Josephson-coupled rotors on a triangle with a tail

Each site has an angle θᵢ of period 2π, with Lᵢ = −i∂/∂θᵢ and θᵢⱼ = θᵢ − θⱼ. Enclose the lowest eigenvalue E₀ of
  (a) H = L₁² + L₂² + 3L₃² + 2L₄² − 20 cos θ₁₂ − 8 cos θ₁₃ − 8 cos θ₂₃ − 8 cos θ₃₄
  (b) H = L₁² + 2L₂² + L₃² + L₄² − 30 cos θ₁₂ − 12 cos θ₁₃ − 12 cos θ₂₃ − 30 cos θ₃₄
  (c) H = L₁² + L₂² + L₃² + 2L₄² − 40 cos θ₁₂ − 16 cos θ₁₃ − 16 cos θ₂₃ − 40 cos θ₃₄
  (d) H = 3L₁² + 3L₂² + 3L₃² + 3L₄² − 60 cos θ₁₂ − 60 cos θ₁₃ − 60 cos θ₂₃ − 8 cos θ₃₄

Bounds are rounded outwards (lower ones down, upper ones up). Percentages come from the rounded numbers as printed.

(a) For positive ψ, the least value of Hψ/ψ is a lower bound (Barta). Take ln ψ = 2 cos θ₁₂ + (1/2) cos θ₁₃ + (1/2) cos θ₂₃ + (1/2) cos θ₃₄. With aᵢⱼ for its coefficients and sᵢ = Σⱼ aᵢⱼ, Lᵢ²ψ/ψ = Σⱼ aᵢⱼ cos θᵢⱼ − (Σⱼ aᵢⱼ sin θᵢⱼ)², and by Cauchy–Schwarz the square is at most sᵢΣⱼ aᵢⱼ sin²θᵢⱼ. The sites have s = 5/2, 5/2, 3/2, 1/2. For H = Σ CᵢLᵢ² − Σ Jᵢⱼ cos θᵢⱼ, a bond with cosine c then contributes at least −aᵢⱼ(Cᵢsᵢ + Cⱼsⱼ)(1 − c²) − [Jᵢⱼ − aᵢⱼ(Cᵢ + Cⱼ)]c:
  1–2: −10(1 − c²) − 16c ≥ −82/5, at c = 4/5
  1–3, 2–3: −(7/2)(1 − c²) − 6c ≥ −85/14, at c = 6/7
  3–4: −(11/4)(1 − c²) − (11/2)c ≥ −11/2, at c = 1
Adding the minima, E₀ ≥ −2383/70 ≥ −34.0429.

For an upper bound, take cos¹⁰(θ₁₂/2) cos⁴(θ₁₃/2) cos²(θ₃₄/2). These bonds form a tree, so their angles are independent. A power n has ⟨cos θ⟩ = n/(n + 1), and adds n²/(8n − 4) to ⟨L²⟩ at each end. A bond outside the tree has the product of these means along its path, as the sines average to 0. So ⟨H⟩ = 2·(25/19) + 4·(4/7) + 5·(1/3) − 20·(10/11) − 8·(4/5) − 8·(10/11)·(4/5) − 8·(2/3) ≤ −29.1493.

Hence −34.0429 ≤ E₀ ≤ −29.1493, a gap of 33% of the trial energy's height above the classical minimum (44 − 29.1493 = 14.8507). Numerically (uncertified) E₀ ≈ −30.7573, so the lower bound has 67% of the slack.

(b) Take ln ψ = 2 cos θ₁₂ + (1/2) cos θ₁₃ + (1/2) cos θ₂₃ + (5/2) cos θ₃₄. The sites have s = 5/2, 5/2, 7/2, 5/2. The bonds give
  1–2: −15(1 − c²) − 24c ≥ −123/5, at c = 4/5
  1–3: −3(1 − c²) − 11c ≥ −11, at c = 1
  2–3: −(17/4)(1 − c²) − (21/2)c ≥ −21/2, at c = 1
  3–4: −15(1 − c²) − 25c ≥ −305/12, at c = 5/6
Adding the minima, E₀ ≥ −4291/60 ≥ −71.5167.

For an upper bound, take cos¹⁰(θ₁₂/2) cos⁸(θ₁₃/2) cos¹⁰(θ₃₄/2). So ⟨H⟩ = 3·(25/19) + 2·(16/15) + 2·(25/19) − 30·(10/11) − 12·(8/9) − 12·(10/11)·(8/9) − 30·(10/11) ≤ −66.1968.

Hence −71.5167 ≤ E₀ ≤ −66.1968, a gap of 30% of the trial energy's height above the classical minimum (84 − 66.1968 = 17.8032). Numerically E₀ ≈ −67.5132, so the lower bound has 75% of the slack.

(c) Take ln ψ = (5/2) cos θ₁₂ + cos θ₁₃ + cos θ₂₃ + 2 cos θ₃₄. The sites have s = 7/2, 7/2, 4, 2. The bonds give
  1–2: −(35/2)(1 − c²) − 35c ≥ −35, at c = 1
  1–3, 2–3: −(15/2)(1 − c²) − 14c ≥ −421/30, at c = 14/15
  3–4: −16(1 − c²) − 34c ≥ −34, at c = 1
Adding the minima, E₀ ≥ −1456/15 ≥ −97.0667.

For an upper bound, take cos¹⁴(θ₁₂/2) cos¹⁰(θ₁₃/2) cos¹⁰(θ₃₄/2). So ⟨H⟩ = 2·(49/27) + 2·(25/19) + 3·(25/19) − 40·(14/15) − 16·(10/11) − 16·(14/15)·(10/11) − 40·(10/11) ≤ −91.6096.

Hence −97.0667 ≤ E₀ ≤ −91.6096, a gap of 27% of the trial energy's height above the classical minimum (112 − 91.6096 = 20.3904). Numerically E₀ ≈ −93.2135, so the lower bound has 71% of the slack.

(d) Take ln ψ = (3/2) cos θ₁₂ + (3/2) cos θ₁₃ + (3/2) cos θ₂₃ + (1/2) cos θ₃₄. The sites have s = 3, 3, 7/2, 1/2. The bonds give
  1–2: −27(1 − c²) − 51c ≥ −613/12, at c = 17/18
  1–3, 2–3: −(117/4)(1 − c²) − 51c ≥ −2677/52, at c = 34/39
  3–4: −6(1 − c²) − 5c ≥ −169/24, at c = 5/12
Adding the minima, E₀ ≥ −161.0866.

For an upper bound, take cos¹²(θ₁₂/2) cos¹²(θ₁₃/2) cos²(θ₃₄/2). So ⟨H⟩ = 6·(36/23) + 6·(36/23) + 6·(1/3) − 60·(12/13) − 60·(12/13) − 60·(12/13)·(12/13) − 8·(2/3) ≤ −146.4442.

Hence −161.0866 ≤ E₀ ≤ −146.4442, a gap of 35% of the trial energy's height above the classical minimum (188 − 146.4442 = 41.5558). Numerically E₀ ≈ −152.0321, so the lower bound has 62% of the slack.